Exactly solvable pieces for the SU(3) Heisenberg model on a partly triangle-decorated deltoidal trihexagonal lattice, J = (3/4, 1, 1/4, 1/2)

SU(3) spins, each with three colours, sit on the infinite deltoidal trihexagonal lattice with an extra site joined to both ends of each bond of one kind. Its 2D cell has twelve sites (A1 to A3, B, C1, C2, D1 to D6), and B(−1,1) is B shifted by (−1,1) cells. Each cell's 24 bonds form four symmetry classes:
class 1, J₁ = 3/4: A1–B, A1–B(−1,1), A2–B, A2–B(0,1), A3–B, A3–B(−1,0) (original bonds, making a connected net)
class 2, J₂ = 1: A1–C1, A1–C2, A2–C1(1,0), A2–C2, A3–C1, A3–C2(0,−1) (original bonds, making a connected net)
class 3, J₃ = 1/4: A1–D4, A1–D6, A2–D3, A2–D5(1,0), A3–D1, A3–D2 (making three-site paths)
class 4, J₄ = 1/2: C1–D2, C1–D5, C1–D6, C2–D1(0,1), C2–D3, C2–D4 (making three-arm stars)
H = Σ J Pᵢⱼ counts each bond once, and Pᵢⱼ swaps two sites' colours. Bound the ground-state energy per site, e.

Decimal bounds are rounded outwards (lower ones down, upper ones up). Gaps and percentages come from the printed numbers.

Let pₖ be the mean of ⟨P⟩ over class k. The classes have 1/2, 1/2, 1/2 and 1/2 bonds per site, so e = (3/8)p₁ + (1/2)p₂ + (1/8)p₃ + (1/4)p₄. An operator inequality on a small piece, averaged over its symmetry copies, constrains p₁, p₂, p₃ and p₄ in any state. Minimizing e under such constraints gives a lower bound. A piece's sites are numbered as listed. The sum C of all swaps within a set equals Σ (column − row) over the boxes of its Young diagram, which has at most three rows, and subsets' diagrams combine by the Littlewood–Richardson rule. Diagrams are given by row lengths, in the order of the C terms.

Single bonds allow −1 ≤ p₁, p₂, p₃, p₄ ≤ 1, so e ≥ −5/4, with the optimum p = (−1, −1, −1, −1).

Stars.
(a) On the four-arm star {C1, A1, A3, D2, A2(−1,0)}, P₁₂+P₁₃+P₁₄+P₁₅ = C(1…5) − C(2…5) has minimum −2, at [2,2,1] [2,2] (C = −2, 0) and [3,1,1] [3,1] (C = 0, 2), and next −1, at [4,1] [4] (C = 5, 6). Its bonds 1–2, 1–3, 1–5 (class 2) and 1–4 (class 4) give 3p₂ + p₄ ≥ −2, which the last optimum's −4 violates.
(b) On the six-arm star {B, A1, A2, A3, A2(0,−1), A3(1,0), A1(1,−1)}, P₁₂+P₁₃+P₁₄+P₁₅+P₁₆+P₁₇ = C(1…7) − C(2…7) has minimum −2, at [3,3,1] [3,3] (C = 1, 3), [4,2,1] [4,2] (C = 3, 5) and [5,1,1] [5,1] (C = 7, 9), and next −1. Its six bonds of class 1 give 6p₁ ≥ −2, which the last optimum's −6 violates.
(c) The six-arm star {C1, A1, A3, D2, D5, D6, A2(−1,0)} has the levels of (b). Its bonds 1–2, 1–3, 1–7 (class 2) and 1–4, 1–5, 1–6 (class 4) give 3p₂ + 3p₄ ≥ −2, which the last optimum's −6 violates.
(d) The six-arm star {A1, B, C1, C2, D4, D6, B(−1,1)} has the levels of (b). Its bonds 1–2, 1–7 (class 1), 1–3, 1–4 (class 2) and 1–5, 1–6 (class 3) give 2p₁ + 2p₂ + 2p₃ ≥ −2, which the last optimum's −6 violates.
By (a), (b), (c) and (d), e = (1/16)(3p₂ + p₄) + (1/24)(6p₁) + (1/16)(3p₂ + 3p₄) + (1/16)(2p₁ + 2p₂ + 2p₃) ≥ −1/8 − 1/12 − 1/8 − 1/8 = −11/24, now at p = (−1/3, −2/3, 0, 0).

Simplices gain nothing, as p = (−1/3, −2/3, 0, 0) still satisfies the one inequality kept for these pieces: p₂ + p₃ + p₄ ≥ −3, from equal weights on the triangle {A3, C1, D2}.

Complete multipartite pieces.
(e) On the square {A1, A2, B, C2} (opposite corners first), P₁₃+P₁₄+P₂₃+P₂₄ = C(1…4) − C(3,4) − C(1,2) has minimum −2, at [2,1,1] [2] [1,1] (C = −2, 1, −1) and [2,2] [2] [2] (C = 0, 1, 1), up to swapping like groups of sites, and next 0, for example at [2,1,1] [1,1] [1,1] (C = −2, −1, −1). Its bonds 1–3, 2–3 (class 1) and 1–4, 2–4 (class 2) give 2p₁ + 2p₂ ≥ −2, which the last optimum's −2 just meets.
They gain nothing, as p = (−1/3, −2/3, 0, 0) still satisfies the one inequality kept for these pieces.

Pieces with weighted inner bonds gain nothing, as p = (−1/3, −2/3, 0, 0) still satisfies all 17 inequalities kept for these pieces, which aren't listed here.

Trial states give upper bounds.
A group of n sites, antisymmetrized in n colours, has P = −1 inside. Between groups of n and m sites with s colours in common, ⟨P⟩ = s/(nm).
Colour {A1, B} with 1,2, {A2, C1(1,0)} with 1,3, {A3, C2(0,−1)} with 2,3, {D1} with 1, {D2} with 2, {D3} with 1, {D4} with 1, {D5} with 2 and {D6} with 2, and repeat in every cell. Then p₁ = (−1 + 4 × 1/4 + 1/2)/6 = 1/12, p₂ = (2 × (−1) + 4 × 1/4)/6 = −1/6, p₃ = (2 × 0 + 4 × 1/2)/6 = 1/3 and p₄ = 0, so e ≤ −1/96 < −0.0104.
Random colours have e = 5/12, and the trial state gains 41/96 on that.

Each row keeps the pieces above it, except in the last column. Gaps run from the exact fractions above to the −1/96 of the trial state, relative to that gain.
pieces added | inequalities kept for these pieces (the strongest for each left side) | e ≥ | gap | e ≥ from these and single bonds
single bonds | 8 | −1.2500 | 290% | −1.2500
stars | 23 | −0.4584 | 105% | −0.4584
simplices | 1 | −0.4584 | 105% | −1.2500
complete multipartite pieces | 1 | −0.4584 | 105% | −0.8750
pieces with weighted inner bonds | 17 | −0.4584 | 105% | −1.2500
The last column also rests on:
  for complete multipartite pieces, e = (1/8)p₂ + (1/8)p₃ + (1/4)p₄ + (3/16)(2p₁ + 2p₂) ≥ −1/8 − 1/8 − 1/4 − 3/8 = −7/8
Of the inequalities kept in all rows together, 36 aren't printed above, as no bound in the table needs them.

So −0.4584 ≤ e ≤ −0.0104. The trial state leaves slack 3/2 in (a), 5/2 in (b), 3/2 in (c) and 5/2 in (d). Multiplied by 1/16, 1/24, 1/16 and 1/16, that is 21%, 23%, 21% and 35% of the gap of 43/96. With e ≤ −1/96, single bonds and the lettered inequalities force p₁ ≥ −0.334; p₂ ≤ 0.980.

With unweighted pieces alone, the bound depends on the number of colours as follows:
colours | inequalities that decide | e ≥
2 | 3p₂ + p₄ ≥ −1 (four-arm star); 6p₁ ≥ −1 (six-arm star); p₂ + p₃ + p₄ ≥ 0 (triangle) | −3/16
3 | 3p₂ + p₄ ≥ −2 (four-arm star); 6p₁ ≥ −2 (six-arm star); 3p₂ + 3p₄ ≥ −2 (six-arm star); 2p₁ + 2p₂ + 2p₃ ≥ −2 (six-arm star) | −11/24
4 | 3p₂ + p₄ ≥ −3 (four-arm star); 6p₁ ≥ −3 (six-arm star); 3p₂ + 3p₄ ≥ −3 (six-arm star); 2p₁ + 2p₂ + 2p₃ ≥ −3 (six-arm star) | −11/16
5 | p₂ ≥ −1 (bond); 6p₁ ≥ −4 (six-arm star); 3p₂ + 3p₄ ≥ −4 (six-arm star); 2p₁ + 2p₂ + 2p₃ ≥ −4 (six-arm star) | −7/8
6 | p₂ ≥ −1 (bond); 6p₁ ≥ −5 (six-arm star); 3p₂ + 3p₄ ≥ −5 (six-arm star); 2p₁ + 2p₂ + 2p₃ ≥ −5 (six-arm star) | −17/16
8 | p₁ ≥ −1 (bond); p₂ ≥ −1 (bond); p₃ ≥ −1 (bond); p₄ ≥ −1 (bond) | −5/4